The occupation of 14a′ in HPCl⁻ from density matrices under an energy cap

HPCl⁻ lies in the yz plane, with z pointing from P to Cl and H on the +y side. It has P–H = 1.45 Å, P–Cl = 2.25 Å and ∠HPCl = 93°. Ĥ is the Coulomb Hamiltonian of 12 electrons (22 more are frozen) in 8 orbitals: 10a′² 11a′² 3a″² 12a′² 13a′² 4a″² of Hartree–Fock (RHF) in aug-cc-pVDZ, and the 2 virtual combinations closest to the STO-3G space. Its rounded integrals define a finite-basis problem, not the continuum one. Energies are in mEh, with totals counted from E(RHF) = −800.846 Eh. The Fock levels are 10a′ −556 (67% on P), 11a′ −304 (54% on Cl), 3a″ −261 (94% on Cl), 12a′ −259 (85% on Cl), 13a′ −193 (51% on P), 4a″ −71 (92% on P), 14a′ 411 (78% on P) and 15a′ 633 (57% on P). Percentages are uncertified weights of orbitals on atoms and, below, of vectors in excitations i → a of the RHF determinant (only the largest are listed).

ψ is the lowest of 184 ¹A′ states (in Cs), and A is the occupation of 14a′, the number of electrons in that orbital. Operators are projected on these states. Enclose ⟨A⟩ in ψ by semidefinite programs over the 616 elements of the one- and two-electron density matrices, given the electron number N, the spin S and an upper bound U on the energy. Bounds are rounded outwards. Widths are taken from the printed bounds; other table entries, intermediate steps and diagnostics use unrounded values.

The one-electron matrix of A has the rounded eigenvalues 0 (×7), 1. Filling the unrounded ones from either end with 6 pairs gives A₋ = 0 ≤ A ≤ A₊ = 2. Every state has ⟨O†O⟩ ≥ 0 for O ~ aa (D), a†a† (Q) and a†a (G), and ⟨O†O + OO†⟩ ≥ 0 for aaa (T1). For O ~ a†a that keep its spin and spatial symmetry, the eigenstate ψ also obeys 16 Brillouin equations ⟨[Ĥ, O]⟩ = 0 (B) and, being the lowest, stability, ⟨[O†, [Ĥ, O]]⟩ ≥ 0 (St). So ⟨A⟩ lies between the extremes of A over all density matrices that pass these tests and have ⟨Ĥ⟩ ≤ U; no gap is needed. With U = −27.51, from full CI, verified dual solutions give these intervals, whose widths are in units of 0.0247, the distance from RHF's 0 to the uncertified true 0.0247:
conditions | largest block | seconds | energy ≥ | ⟨A⟩ | width
D and occupations ≤ 2 | 24 | 0.74 | −6373 | [A₋, A₊] | 81
DQ | 24 | 1.7 | −47 | [0.00, 0.19] | 7.7
DQG | 40 | 4.1 | −28.9 | [0.013, 0.049] | 1.5
DQG + B | 40 | 4.0 | −28.9 | [0.013, 0.049] | 1.5
DQG + T1 | 94 | 14 | −28.21 | [0.015, 0.041] | 1.1
DQG + T1 + B | 94 | 13 | −28.21 | [0.015, 0.041] | 1.1

B removes under 3% of the DQG width. It cannot raise the energy bound, since the relaxed set is closed under orbital rotations. T1 takes the distance from that bound to U from 1.39 to 0.7, for which a square-root law predicts a width of 0.036×√(0.7/1.39) ≈ 0.026; it is 0.026. Keeping occupations between 0 and 2, DQG + B gives [0.011, 0.058] without D, [0.00, 0.29] without Q and [0.00, 0.19] without G.

On states of this N and S, with the squares O†O sorted by O's spin, the DQG certificates read, with rounded multipliers, A − 0.013 ⪰ 0.00468(U − Ĥ) + squares, whose mean in ψ includes 36% from singlet G, 31% from singlet Q and 19% from triplet G; and 0.049 − A ⪰ 0.00916(U − Ĥ) + squares, whose mean in ψ includes 38% from singlet G, 33% from singlet Q and 14% from triplet G. DQG's extreme one-electron density matrices (uncertified) differ most in:
element | of A | at the minimum | in ψ | at the maximum
14a′ | 1 | 0.013 | 0.025 | 0.049
11a′–14a′ | 0 | 0.011 | 0.020 | 0.035
12a′–14a′ | 0 | 0.007 | 0.012 | 0.021
10a′–14a′ | 0 | 0.007 | 0.013 | 0.020
The minimum has |⟨[Ĥ, O]⟩| = 4.6 for the rotation of 11a′ into 14a′, and a violated doublet T1 condition, led by a(10a′) a(13a′) a(15a′). The maximum has |⟨[Ĥ, O]⟩| = 7.6 for the rotation of 11a′ into 14a′, and a violated doublet T1 condition, led by a(10a′) a(13a′) a(15a′).

Looser caps give these intervals, beside the extremes over genuine states under the same cap:
cap U | all ¹A′ states (uncertified) | DQG | DQG + B | DQG + B + St
none | – | [A₋, A₊] | [A₋, A₊] | [A₋, A₊]
0 (RHF) | [0.00, 0.19] | [A₋, 0.21] | [A₋, 0.21] | [A₋, 0.21]
−27.1 (CISD) | [0.016, 0.035] | [0.011, 0.053] | [0.011, 0.053] | [0.011, 0.053]
−27.51 (full CI) | [0.0239, 0.0255] | [0.013, 0.049] | [0.013, 0.049] | [0.013, 0.049]